Ising model on the breathing pyrochlore lattice, with J₁, J₂, J₄ and Y

The infinite breathing pyrochlore lattice has sites (0,0,0), (2,2,0), (2,0,2), (0,2,2), repeated with periods (5,5,0), (5,0,5) and (0,5,5), with metric R² = x² + y² + z². Each site has a spin σ = ±1, and H = Σ J σᵢσⱼ + Σ Y σᵢσⱼσₖσₗ, counting each pair once, with couplings labelled by symmetry class. Y acts on every image of the regular tetrahedron (0,−3,−3), (−3,0,−3), (−3,−3,0), (0,0,0) (1/4 per site).

class | R² | example | pairs per site
1 | 8 | (0,0,0) to (2,2,0) | 3/2
2 | 18 | (−3,−3,0) to (0,0,0) | 3/2
4 | 50 | (0,0,0) to (−5,5,0) | 3

Bound the ground-state energy per site, E₀, for (J₁, J₂, J₄, Y) = (20, 1, 1, 2), (3, 2, 1, −1), (−6, 3, 1, −1) and (−4, 1, −1, −1).

With spatial averages C = ⟨σᵢσⱼ⟩ and U = ⟨σᵢσⱼσₖσₗ⟩, the energy per site is E = (3/2)J₁C₁ + (3/2)J₂C₂ + 3J₄C₄ + (1/4)YU. An inequality that holds in every state of a small cluster can be averaged over all the cluster's symmetry images. That makes it a linear constraint on these moments in any configuration, periodic or not. Below, a, b, c, … are the values on a cluster's sites, in order, and brackets give the classes of their pairs. Each step adds a constraint that the last optimum violates, and minimizes E again. The steps were picked from a wider search, with the final certificate known.

For (20, 1, 1, 2), E = 30C₁ + (3/2)C₂ + 3C₄ + (1/2)U. Term by term, E ≥ −35 at the moments (C₁, C₂, C₄, U) = (−1, −1, −1, −1).
On the equilateral triangle a (0,0,0), b (2,2,0), c (2,0,2) [all pairs in class 1], ⟨(a+b+c)²⟩ = 3 + 6C₁ ≥ 1, as the sum is odd, so L₁ = 1 + 3C₁ ≥ 0. It was −2 at the last optimum; now linear programming gives E ≥ −15 at (−1/3, −1, −1, −1).
On the equilateral triangle a (0,0,0), b (−5,5,0), c (−5,0,5) [all pairs in class 4], (a+b+c)² ≥ 1 gives L₂ = 1 + 3C₄ ≥ 0. It was −2; now E ≥ −13 at (−1/3, −1, −1/3, −1).
On (−3,0,−3), (−3,−3,0), (0,0,0) [all pairs in class 2], (a+b+c)² ≥ 1 gives L₃ = 1 + 3C₂ ≥ 0. It was −2; now E ≥ −12 at (−1/3, −1/3, −1/3, −1).
On the regular tetrahedron a (0,−3,−3), b (−3,0,−3), c (−3,−3,0), d (0,0,0) [all pairs in class 2; abcd in U], ⟨(1−a)(1−b)(1−c)(1−d) + (1+a)(1+b)(1+c)(1+d)⟩ = 2 + 12C₂ + 2U, so L₄ = 1 + 6C₂ + U ≥ 0. It was −2; now E ≥ −23/2 at (−1/3, 0, −1/3, −1).
The certificate is E + 23/2 = 10L₁ + L₂ + (1/4)L₄ + (1/4)(1 + U), in which no term is negative. From above, a search of periodic cells suggests σ = −1 only at (5,2,−3), (0,0,0), (5,−3,2), (2,0,2), (−3,5,2), (2,−3,5), (−3,2,5), (0,5,5), with periods (10,0,0), (0,10,0), (0,0,10) (16-site cell). Per cell 16 of 24, 12 of 24 and 32 of 48 pairs are antiparallel, which matches the optimum, so E₀ = −23/2.
Relative to the ordering energy (a uniformly random configuration’s energy minus this one’s), 23/2, the gap went 204%, 30%, 13%, 4.3%, 0, and dropping one constraint reopens it to 174% (L₁), 17% (L₂) or 4.3% (L₄). The simpler choice of σ = −1 only where 2x + y ≡ 0, 1, 2, 9 mod 10 (8-site cell) has moments (−1/3, −1/3, −1/3, 1), so the certificate's nonzero term is 1 + U = 2, and it lies (1/4)·2 = 1/2 above the lower bound.

For (3, 2, 1, −1), E = (9/2)C₁ + 3C₂ + 3C₄ − (1/4)U. With L₁ to L₄, E ≥ −15/4 at (−1/3, −1/3, −1/3, 1).
The certificate is E + 15/4 = (3/2)L₁ + L₂ + L₃ + (1/4)(1 − U). Take σ = −1 only where 2x + y ≡ 0, 1, 2, 9 mod 10 (8-site cell). Per cell 8 of 12, 8 of 12 and 16 of 24 pairs are antiparallel, which matches the optimum, so E₀ = −15/4.
Relative to the ordering energy, 15/4, dropping one constraint reopens the gap to 80% (L₁) or 53% (L₂). Dropping just L₃ costs nothing. For general couplings the multipliers are J₁/2 on L₁, J₄ on L₂, J₂/2 on L₃ and −Y/4 on (1 − U). Varying Y alone, the proof holds for Y ≤ 0.

For (−6, 3, 1, −1), E = −9C₁ + (9/2)C₂ + 3C₄ − (1/4)U. With L₁ to L₄, E ≥ −47/4 at (1, −1/3, −1/3, 1).
The certificate is E + 47/4 = L₂ + (3/2)L₃ + 9(1 − C₁) + (1/4)(1 − U). Take σ = −1 only where y ≡ 0 mod 2 (8-site cell). Per cell 0 of 12, 8 of 12 and 16 of 24 pairs are antiparallel, which matches the optimum, so E₀ = −47/4.
Relative to the ordering energy, 47/4, dropping one constraint reopens the gap to 17% (L₂). Dropping just L₃ costs nothing. The simpler choice of σ = +1 everywhere has moments (1, 1, 1, 1), so the certificate's nonzero terms are L₂ = 4 and L₃ = 4, and it lies 4 + (3/2)·4 = 10 above the lower bound.

For (−4, 1, −1, −1), E = −6C₁ + (3/2)C₂ − 3C₄ − (1/4)U. With L₁ to L₄, E ≥ −39/4 at (1, −1/3, 1, 1).
On a (−3,−3,0), b (−5,−3,2), c (0,2,2), d (0,0,0) [ab, cd in class 1; da in 2; bc in 4], one of a = b, b = c, c = d, d ≠ a must fail. Their failure rates obey 2(1 − C₁)/2 + (1 − C₄)/2 + (1 + C₂)/2 ≥ 1, or L₅ = 2 − 2C₁ + C₂ − C₄ ≥ 0. It was −4/3; now E ≥ −31/4 at (1, 1, 1, 1).
The certificate is E + 31/4 = (3/2)L₅ + 3(1 − C₁) + (3/2)(1 − C₄) + (1/4)(1 − U). Take σ = +1 everywhere. Per cell 0 of 6, 0 of 6 and 0 of 12 pairs are antiparallel, which matches the optimum, so E₀ = −31/4.
Relative to the ordering energy, 31/4, the gap went 26%, 0, and dropping one constraint reopens it to 26% (L₅). As C₂ = 1 + L₅ − 2(1 − C₁) − (1 − C₄), and C₂ ≤ 1 always, any configuration within ε of E₀ has 1 − (2/3)ε ≤ C₂ ≤ 1.

The searches whose results were kept took 0.5 s.